Weighted clusters for the spin-1 bilinear-biquadratic model on a 3/8-depleted triangular lattice, J = (−0.4, −1, −1), b = 1.5

Spins 1 sit on an infinite triangular lattice with 3/8 of its sites removed. Its 2D cell has ten sites (A, B1 to B6, C1 to C3), and C2(0,−1) is C2 shifted by (0,−1) cells. Each cell's 18 bonds form three symmetry classes:
class 1, J₁ = −0.4: B1–C1, B2–C2, B3–C3, B4–C2(0,−1), B5–C1(−1,0), B6–C3(−1,1) (making three-site paths)
class 2, J₂ = −1: A–B1, A–B2, A–B3, A–B4, A–B5, A–B6 (making six-arm stars)
class 3, J₃ = −1: B1–B2, B1–B3, B2–B6, B3–B4, B4–B5, B5–B6 (making hexagons)
H = Σ J [Sᵢ·Sⱼ + b (Sᵢ·Sⱼ)²] counts each bond once, with b = 1.5 and ħ = 1. Bound the ground-state energy per site, e.

Bounds are rounded outwards (lower ones down, upper ones up), and a tiny safety margin can shift even round values. Gaps and percentages come from the printed numbers.

Let c₁, c₂, c₃ be the means of ⟨S·S⟩ over each class and q₁, q₂, q₃ those of ⟨(S·S)²⟩ over each class. Then e = −0.24 c₁ − 0.6 c₂ − 0.6 c₃ − 0.36 q₁ − 0.9 q₂ − 0.9 q₃. One bond has S·S = −2, −1, 1 at total spin 0, 1, 2, with levels −1.6, −0.2, −1 in class 1; −4, −0.5, −2.5 in classes 2 and 3. Term by term, e ≥ −(3/5) × 1.6 − (6/5) × 4 = −5.7600.

Any state bounds e from above. These repeat a unit along the given cell vectors, perhaps with commuting or disjoint gates on top, so that interval arithmetic can evaluate them on the infinite lattice.
optimized unit | repeated by | e ≤
ten unentangled spins | (1,0) (0,1) | −4.32 + 10⁻⁶
two 10-site clusters | (1,0) (1,−2) | −4.4655
two 10-site clusters joined by five 3-site and one 2-site gate | (1,0) (1,−2) | −4.4736

For Anderson's cluster bound, spread one cell's total couplings, −2.4 for c₁, −6 for c₂, −6 for c₃, −3.6 for q₁, −9 for q₂ and −9 for q₃, over the matching terms in a cluster, to make an operator W. Averaged over its symmetry copies, ⟨W⟩ = 10e in the ground state, so e ≥ λ/10 for its lowest eigenvalue λ. The weights can be tuned, and other terms added with weights that cancel over equivalent places, since neither changes that average. These are five of 32 clusters tried with tuned weights, each the best trade-off of bound and simplicity in its size range, except IV, picked as a weaker contrast:
I, B1 with its four neighbours and one further site: B1, A, C1, B5, B2, B3
II, A with five of its six neighbours and one further site: A, B1, B2, B3, B4, B6, C1
III, A with its six neighbours and one further site: A, B1, B2, B3, B5, B4, B6, C1(−1,0)
IV, a class-3 bond with two of its five neighbours and four further sites: B1, B2, C1, C2, B4(0,1), B5(1,0), A(1,0), A(0,1)
V, A with its six neighbours and three further sites: A, B1, B2, B3, B5, B4, B6, C1(−1,0), C2, C3

The table has certified lower bounds on e, with the number of free weights in brackets. The gap is from a row's best bound to the best trial state's energy, relative to 1.5936, that state's depth below the infinite-temperature energy −2.88.
cluster | sites | bonds by class | equal weights | tuned weights | added pair terms | added four-site terms | gap | seconds
I | 6 | 1+4+2 | −4.6502 | −4.6257 (4) | −4.6211 (6) | −4.6211 (7) | 9.3% | 0.5
II | 7 | 1+5+4 | −4.6096 | −4.5649 (6) | −4.5598 (10) | −4.5597 (21) | 5.4% | 1
III | 8 | 1+6+6 | −4.6233 | −4.5603 (10) | −4.5587 (18) | −4.5587 (61) | 5.3% | 13
IV | 8 | 4+2+1 | −5.3214 | −5.3214 (2) | −5.3214 (4) | −5.3214 (5) | 53% | 0.5
V | 10 | 3+6+6 | −4.5346 | −4.5277 (2) | −4.5261 (4) | not run | 3.3% | 34
On V, tuned weights close 11% of the gap from −4.5346 and added pair terms 2.6%. The 7 sites of II beat the 8 of IV by 0.7617.

Number the sites of V from 1 to 10. Each row's terms share its weight evenly.
for | terms | equal weight | mean in a ground state of that W | tuned weight
c₁ | 3–9, 4–10, 5–8 | −2.4 | −0.531 | −2.4
c₂ | 1–2, 1–6, 1–7 | −3 | −0.310 | 2.9
c₂ | 1–3, 1–4, 1–5 | −3 | −0.242 | −8.9
c₃ | 2–3, 2–4, 3–7, 4–6, 5–6, 5–7 | −6 | −0.387 | −6
q₁ | 3–9, 4–10, 5–8 | −3.6 | 2.513 | −3.6
q₂ | 1–2, 1–6, 1–7 | −4.5 | 2.297 | 2
q₂ | 1–3, 1–4, 1–5 | −4.5 | 2.214 | −11
q₃ | 2–3, 2–4, 3–7, 4–6, 5–6, 5–7 | −9 | 2.361 | −9
Equal weights let q₂ be 2.214 on 1–3 but 2.297 on the equivalent 1–2. Tuning gives these two terms the weights −3.7 and 0.67, and both means become 2.262 in a mixture of the tuned W's lowest states. For total Sᶻ = 0, 1, 2, 3, 4, W's lowest levels are −45.2770, −45.0047, −45.0047, −44.2606, −44.2606, and no other sector goes below the least of them. With these rounded weights, interval Cholesky factorization proves W ≥ −45.2770, so e ≥ −4.5277.

That optimum still tells apart operators that the lattice makes equivalent. Added terms equalize the set below, the best of up to four tried, using one of the two further free weights.
added terms | mean beforehand | weight
S·S on 2–6, 2–7, 6–7 | −0.086 | 0.52
S·S on 3–4, 3–5, 4–5 | −0.123 | −0.52
The eight earlier weights are now −2.4, 6.57, −12.57, −6, −3.6, 5.76, −14.76, −9. With this rounding, W ≥ −45.2655, so e ≥ −4.5266, a gain of 0.0011. The table's −4.5261 comes from a separate certificate, with all four free weights tuned to seven decimals.

The best lower bound is the table's entry for V with added pair terms, whose certificate isn't printed. So −4.5261 ≤ e ≤ −4.4736, which is 0.1536 to 0.2061 below the unentangled state's −4.32. Diagonalizing 10 sites with periods (1,0) (0,1) gives an uncertified −4.5207.
uncertified mean | optimum of cluster V | best trial state | difference × coefficient in e
c₁ | −0.3534 | −0.1673 | −0.0447
c₂ | −0.2766 | −0.2732 | −0.0020
c₃ | −0.3998 | −0.4004 | 0.0004
q₁ | 2.3388 | 2.0668 | 0.0979
q₂ | 2.2584 | 2.2567 | 0.0015
q₃ | 2.3802 | 2.3810 | −0.0007
The last column adds up to 0.0524, which differs from cluster V's gap of 0.0525 owing to rounding.

Retuning cluster III, without added terms, at other values of b gives these bounds, beside some of its uncertified means:
b | e ≥ | q₁ | q₂ | q₃
0 | −1.4401 | 1.00 | 1.00 | 1.00
0.5 | −2.1601 | 1.00 | 1.00 | 1.00
1 | −2.8801 | 1.79 | 1.79 | 1.79
2 | −6.2711 | 2.41 | 2.28 | 2.48
2.5 | −7.9923 | 2.42 | 2.27 | 2.51
3.5 | −11.4470 | 2.43 | 2.27 | 2.53
Used as a trial state at another b, the original ground state has energy e + (−0.24 q₁ − 0.6 q₂ − 0.6 q₃)(b − 1.5), which can't be below that row's bound. Since e ≤ −4.4736, b = 3.5 gives 0.24 q₁ + 0.6 q₂ + 0.6 q₃ ≤ (−11.4470 + 4.4736)/(−2) ≤ 3.487 and b = 1 gives 0.24 q₁ + 0.6 q₂ + 0.6 q₃ ≥ (−2.8801 + 4.4736)/0.5 ≥ 3.187.